Two equal rooms joined by two doors

The hard box 0 < x < 16, 0 < y < 9 has a thin hard wall at x = 8, open for 0 < y < 3 and 4 < y < 8. Bound the lowest levels of the continuum −∇².

Bounds, including those on the lowest level's shift, are rounded outwards (lower ones down, upper ones up). Gaps and the shift come from the printed numbers.

Without the wall, the first levels are 337π²/20736 = 0.1604 and 145π²/5184 = 0.27606. With the doors shut, the first is 145π²/5184 = 0.27606. At energy E, the mode sin qy with q = mπ/9 has κ = √(q² − E), and with unit value at the wall and zero at both ends, its slope drops there by D = 2κ coth 8κ.

Weinstein's method lowers the levels by relaxing ψ = 0 on the wall to the single condition ∫gψ dy = 0. Take g = 8 on (3, 3.25), 5 on (3.25, 3.75), 12 on (3.75, 4), 7 on (8, 8.25) and 1 on (8.25, 9), so that G = ∫g sin qy dy = [8 cos(3q) − 3 cos(13q/4) + 7 cos(15q/4) − 12 cos(4q) + 7 cos(8q) − 6 cos(33q/4) − cos(9q)]/q. At E = 0.223:

m | κ | D | G | G²/D ≤
1 | 0.318046i | −0.9353 | 7.671 | −62.91
2 | 0.5142 | 1.029 | 3.307 | 10.63
3 | 0.9347 | 1.869 | −2.205 | 2.61
4 | 1.314 | 2.628 | −8.563 | 27.91
5 | 1.680 | 3.360 | 1.650 | 0.82
6 | 2.0405 | 4.081 | 3.295 | 2.67
7 | 2.3974 | 4.795 | 5.560 | 6.45
8 | 2.7523 | 5.505 | −4.062 | 3.00
9 | 3.106 | 6.212 | −2.919 | 1.38
10 | 3.4586 | 6.917 | −0.982 | 0.14

The later terms add at most 7.17, for a total of at most −0.13. A negative total means that the constraint removes the one level below E, so λ₁ ≥ 0.223. From above, let ψ solve −∇²ψ = Eψ in each room. Across the doors it is piecewise linear, with 0 at the ends and 2 at 1.5, 2 at 2.5, 4 at 4.5, 6 at 6 and 3 at 7.5. Its transform is F = [4/3 sin(3q/2) + 4 sin(5q/2) − 4 sin(3q) − 8 sin(4q) + 20/3 sin(9q/2) + 10/3 sin(6q) + 4 sin(15q/2) − 6 sin(8q)]/q². At E = 0.229:

m | κ | D | F | F²D ≤
1 | 0.32734i | −1.136 | 15.5078 | −273.1
2 | 0.5083 | 1.0172 | −7.3873 | 55.6
3 | 0.9315 | 1.863 | 2.187 | 9.0
4 | 1.3117 | 2.623 | 7.040 | 130.1
5 | 1.6784 | 3.357 | −1.608 | 8.7
6 | 2.039 | 4.078 | −1.185 | 5.8
7 | 2.396 | 4.792 | −1.964 | 18.5
8 | 2.751 | 5.502 | 1.085 | 6.5
9 | 3.105 | 6.210 | 0.540 | 1.9
10 | 3.4577 | 6.915 | 0.107 | 0.1

The later terms add at most 30.8, for a total of at most −6.1. This has the sign of ∫|∇ψ|² − Eψ², so λ₁ ≤ 0.229. With several functions of each kind the sums become matrices, whose negative eigenvalues count the levels. The first row below starts afresh, with a constant g on each piece of wall and a single hat function in each door, and later rows subdivide these, most finely near the wall's tips. Levels that the first row already fixes to within 0.05% are left out.

functions g, ψ | λ₁ | λ₃ | λ₄ | λ₁'s gap/shift | time
2, 2 | 0.220 to 0.239 | 0.519 to 0.556 | 0.600 to 0.632 | 37% | 0.2 s
7, 8 | 0.2231 to 0.2267 | 0.5285 to 0.5351 | 0.6038 to 0.6099 | 7.0% | 0.2 s
14, 18 | 0.22420 to 0.22505 | 0.5303 to 0.5320 | 0.6055 to 0.6070 | 1.7% | 0.3 s
31, 36 | 0.224543 to 0.224624 | 0.5309 to 0.5312 | 0.6060 to 0.6062 | 0.16% | 0.6 s

The shift of λ₁ from the shut room is 0.05143 to 0.05152, and the table divides by the first. This shift is also the splitting from the lowest odd state, since that ignores the doors.